One electron in SO₄⁴⁷⁺, with neighbouring nuclei 0.8 bohr apart

Nuclei of charges 16, 8, 8, 8 and 8 are fixed with the last four 0.8 bohr from the first, along ±x and ±y. In atomic units and in the continuum, an electron has h = −∇²/2 − Σ Zₖ/rₖ. Bound its lowest level E.

Final and intermediate bounds are rounded outwards (lower ones down, upper ones up), with their coefficients rounded in the safe direction and distances between nuclei down. Gaps come from the printed bounds.

1. The united atom. With kinetic shares 1/3, 1/6, 1/6, 1/6, 1/6, h is an average of atoms of charge 48, so E ≥ −48²/2 = −1152.

2. A ball around each nucleus. For any vector field F, −∇² ≥ div F − F². Take F outward, of size Z(1 − x²) with x = r/a, in disjoint balls of radius a, and zero outside. In a ball that leaves the potential −W, with W ≤ Z²(1 − x²)²/2 + 2Zx/a + Σ Zₖ/(dₖ − ax), summed over the other nuclei at distances dₖ. That sum is convex, so it lies below its chord. The resulting quartic is convex for x ≥ 0.6, and below that x² − x⁴/2 ≥ 0.82x². Outside the balls the attraction is harmonic, so it peaks on a surface, where it's below W. Hence E ≥ −max W.
Nucleus 1, a = 0.4: the chord runs from 32/0.8 = 40 to 32/0.4 = 80, so
W ≤ 168 + 120x − 256x² + 128x⁴ ≤ max(168 + 120²/(4·209.92), 160) ≤ 185.2.
Nuclei 2, 3, 4 and 5, a = 0.4: the chord runs from 16/0.8 + 16/1.131 + 8/1.6 ≤ 39.15 to 16/0.4 + 16/0.731 + 8/1.2 ≤ 68.56, so
W ≤ 71.15 + 69.41x − 64x² + 32x⁴ ≤ max(71.15 + 0.6·69.41 − 0.36·52.48, 108.56) ≤ 108.6.
So E ≥ −185.2.

3. A trial state. Put e^(−s) at nucleus 1, with s = 16r. Its kinetic energy is (1/2)·16², and its potential is 16·v(s), with v = 1/s − (1/s + 1)e^(−2s).
Charge 16 at the centre: v = 1.
Charge 32 at distance 0.8: s = 12.8 and v ≥ 0.078124.
So E ≤ (1/2)·16² − 16·(16 + 32·0.078124) ≤ −167.9.

Result: −185.2 ≤ E ≤ −167.9. Relative to the trial state's total binding, 167.9, the gaps are 586% (united atom) and 10.3% (balls). The nuclei repel by 512/0.8 + 256/(0.8√2) + 128/1.6 ≥ 946.2, so the total is at least 761, above the −128 of separated nuclei.

Second case. Nuclei of charges 16, 8, 8, 8 and 8 are fixed with the last four 1.65 bohr from the first, along ±x and ±y.

1. The united atom. As in the last case.

2. A ball around each nucleus.
Nucleus 1, a = 0.825: the chord runs from 32/1.65 ≤ 19.40 to 32/0.825 ≤ 38.79, so
W ≤ 147.4 + 58.18x − 256x² + 128x⁴ ≤ max(147.4 + 58.18²/(4·209.92), 77.58) ≤ 151.5.
Nuclei 2, 3, 4 and 5, a = 0.825: the chord runs from 16/1.65 + 16/2.333 + 8/3.3 ≤ 18.98 to 16/0.825 + 16/1.508 + 8/2.475 ≤ 33.24, so
W ≤ 50.98 + 33.66x − 64x² + 32x⁴ ≤ max(50.98 + 33.66²/(4·52.48), 52.64) ≤ 56.4.
So E ≥ −151.5.

3. A trial state. Put e^(−s) at nucleus 1, with s = 16r. Its kinetic energy is (1/2)·16², and its potential is 16·v(s), with v = 1/s − (1/s + 1)e^(−2s).
Charge 16 at the centre: v = 1.
Charge 32 at distance 1.65: s = 26.4 and v ≥ 0.037878.
So E ≤ (1/2)·16² − 16·(16 + 32·0.037878) ≤ −147.3.

Result: −151.5 ≤ E ≤ −147.3. Relative to the trial state's total binding, 147.3, the gaps are 682% (united atom) and 2.9% (balls). The nuclei repel by 512/1.65 + 256/(1.65√2) + 128/3.3 ≥ 458.7, so the total is at least 307.2, above the −128 of separated nuclei.

Third case. Nuclei of charges 16, 8, 8, 8 and 8 are fixed with the last four 2 bohr from the first, along ±x and ±y.

1. The united atom. As in the last case.

2. A ball around each nucleus.
Nucleus 1, a = 1: the chord runs from 32/2 = 16 to 32 = 32, so
W ≤ 144 + 48x − 256x² + 128x⁴ ≤ max(144 + 48²/(4·209.92), 64) ≤ 146.8.
Nuclei 2, 3, 4 and 5, a = 1: the chord runs from 16/2 + 16/2.828 + 8/4 ≤ 15.66 to 16 + 16/1.828 + 8/3 ≤ 27.42, so
W ≤ 47.66 + 27.76x − 64x² + 32x⁴ ≤ max(47.66 + 27.76²/(4·52.48), 43.42) ≤ 51.4.
So E ≥ −146.8.

3. A trial state. Put e^(−s) at nucleus 1, with s = 16r. Its kinetic energy is (1/2)·16², and its potential is 16·v(s), with v = 1/s − (1/s + 1)e^(−2s).
Charge 16 at the centre: v = 1.
Charge 32 at distance 2: s = 32 and v ≥ 0.031249.
So E ≤ (1/2)·16² − 16·(16 + 32·0.031249) ≤ −143.9.

Result: −146.8 ≤ E ≤ −143.9. Relative to the trial state's total binding, 143.9, the gaps are 701% (united atom) and 2.0% (balls). A Gaussian basis gives −144.0 (uncertified), 2.8 above the lower bound and 0.1 below the upper. The nuclei repel by 512/2 + 256/(2√2) + 128/4 ≥ 378.5, so the total is at least 231.7, above the −128 of separated nuclei.